An infinite GaS-type layer of GaS, with a cell of 6.8 bohr and model ions

The sheet has two axes of 6.8 bohr at 120°, and each cell holds Ga at ±(0, 0, 2.25) and S at (1/3, 2/3, 4.35), (1/3, 2/3, −4.35), given as two fractions of those axes and a height z in bohr. The atoms are clamped model ions, with Z = 3, r_c = 1 for Ga, and Z = 6, r_c = 0.8 for S. They repel as point charges, and attract an electron by −Z[erf(2r/r_c + 2) + erf(2r/r_c − 2)]/2r. Electrons, N = 18 per cell, move in all of three-dimensional space with kinetic energy p²/2 and repulsion 1/r (atomic units). Bound the ground-state energy per cell, e, in the limit of large periodic supercells.

Bounds are rounded outwards (lower ones down, upper ones up). Gaps and percentages come from the printed numbers.

From below. Replace the repulsion by erf(r/s)/r with s = 1.5, which is smaller and has a positive Fourier transform. Its energy then lies above its tangent at any reference charge (Onsager). Neutralize each ion by Gaussian clouds ∝ exp(−r²/w²), with the charges Ga 1.6 (w = 2) + 1.4 (w = 2.9); S 6 (w = 1.6). The electrons become independent, and a cloud of charge q adds q erf(r/√(w² + s²))/r to its ion's potential, which makes it short-ranged:

r | 0.4 | 0.9 | 2 | 3 | 4
Ga | 0.86 | −0.13 | −0.47 | −0.14 | −0.039
S | 1.9 | −1.3 | −0.59 | −0.11 | −0.015

The constants per cell are −N/(s√π) = −6.770 for the electrons' self-energy, −17.692 for the clouds', and 1.735 from the leftover repulsions Σqq′ erfc(d/√(w² + w′² + s²))/d between sites at distance d. They come from these pairs, at unrounded d:

pair | d | number per cell | energy
Ga–S | 4.452 | 6 | 1.382
Ga–Ga | 4.500 | 1 | 0.186
Ga–Ga | 6.800 | 6 | 0.101
S–S | 6.800 | 6 | 0.013
Ga–S | 7.679 | 6 | 0.020
others | – | – | 0.033

Neumann walls can only lower the levels, so cut space at a centred slab of thickness 18. Outside it the potential exceeds −0.0044, so nothing there lies below the Fermi level, −0.111. Each screened ion's potential is negative from the walls on, so adding its mirror images lowers the potential inside and makes it periodic. Those bands are certified with 2717 cosine and plane waves, where a Schur complement for the others costs 0.0057, and on 100 k-points, where concavity in k costs 0.034. With both allowances they sum to at least −5.817, and the occupied ones, with all but the farthest waves' part of that complement, are:

band | parity | near k = 0 | sampled range | electrons | energy
1 | even in z | −0.686 | −0.686 to −0.652 | 2 | −1.328
2 | odd in z | −0.683 | −0.683 to −0.651 | 2 | −1.325
3 | even in z | −0.333 | −0.356 to −0.328 | 2 | −0.681
4 | odd in z | −0.240 | −0.328 to −0.240 | 2 | −0.590
5 | even in z | −0.151 | −0.259 to −0.151 | 2 | −0.455
6 | odd in z | −0.149 | −0.248 to −0.149 | 2 | −0.409
7 | even in z | −0.151 | −0.215 to −0.151 | 2 | −0.384
8 | odd in z | −0.148 | −0.189 to −0.148 | 2 | −0.352
9 | even in z | −0.125 | −0.150 to −0.111 | 2 | −0.257
The energies total −5.781. Concavity, the farthest waves and rounding take off another 0.036.

From above. Take Bloch orbitals that vanish on the walls (2596 waves, periodic parts frozen around each of 25 k-points). Confining the electric field to the slab can only raise its energy (Thomson), which bounds the electrostatics by an Ewald sum over mirror images, whose cores only repel. The freezing damps exchange at separation r by no more than a factor 1 − (r/16)², and what lies beyond is negative and dropped.

trial state | kinetic | ions and Hartree ≤ | exchange ≤ | e ≤ | time
unpolarized | 8.449 | −26.579 | −5.180 | −23.31 | 54 s

The lower bound depends on the clouds as follows, each with its own s. The sums list the three constants in the order above, and gaps are relative to the trial state's exchange energy.

clouds | s | constants + bands | e ≥ | gap to −23.31, over 5.180 | time
points (w = 0) | 2.3 | −4.415 − 22.077 + 0.163 − 5.247 | −31.58 | 160% | 13 s
Ga 3 (w = 2.4); S 6 (w = 1.6) | 1.5 | −6.770 − 17.700 + 1.571 − 5.648 | −28.55 | 101% | 16 s
Ga 1.6 (w = 2) + 1.4 (w = 2.9); S 6 (w = 1.6) | 1.5 | −6.770 − 17.692 + 1.735 − 5.817 | −28.55 | 101% | 16 s

At fixed clouds, s trades two losses, measured here in the best trial state: the dropped repulsion erfc(r/s)/r, mirror images included, and the energy of the density's fluctuations about its mean.

s | dropped repulsion | fluctuations | constants + bands | e ≥
0.68 | 0.431 | 10.1 | −14.934 − 20.127 + 1.176 − 1.473 | −35.36
1 | 0.943 | 5.69 | −10.155 − 19.288 + 1.334 − 2.401 | −30.51
1.5 | 2.13 | 2.87 | −6.770 − 17.692 + 1.735 − 5.817 | −28.55
1.9 | 3.39 | 1.85 | −5.345 − 16.348 + 2.217 − 9.535 | −29.02
2.2 | 4.47 | 1.40 | −4.616 − 15.370 + 2.692 − 12.600 | −29.90

The walls can also be moved in. The spreads are the electrons' uncertified rms z.

slab | potential outside ≥ | e ≥ (Neumann) | spread | e ≤ (Dirichlet) | spread
14 | −0.22 | −29.07 | some at the floor | −22.89 | 3.91
16 | −0.035 | −28.59 | 4.06 | −23.25 | 3.99
18 | −0.0044 | −28.55 | 4.03 | −23.31 | 4.02

So −28.55 ≤ e ≤ −23.31, a gap of 0.291 per electron. Per cell it is 101% of the trial exchange energy and 22% of the upper bound's size. Narrowing the slab to 14 costs 0.52 below and 0.42 above, and there the proved floor outside, which is not sharp, limits the Fermi level. At s = 1.5 the two losses make up 40.6% and 54.8% of the gap, and the band sum's allowances 0.8%, which leaves 3.8% for the rest.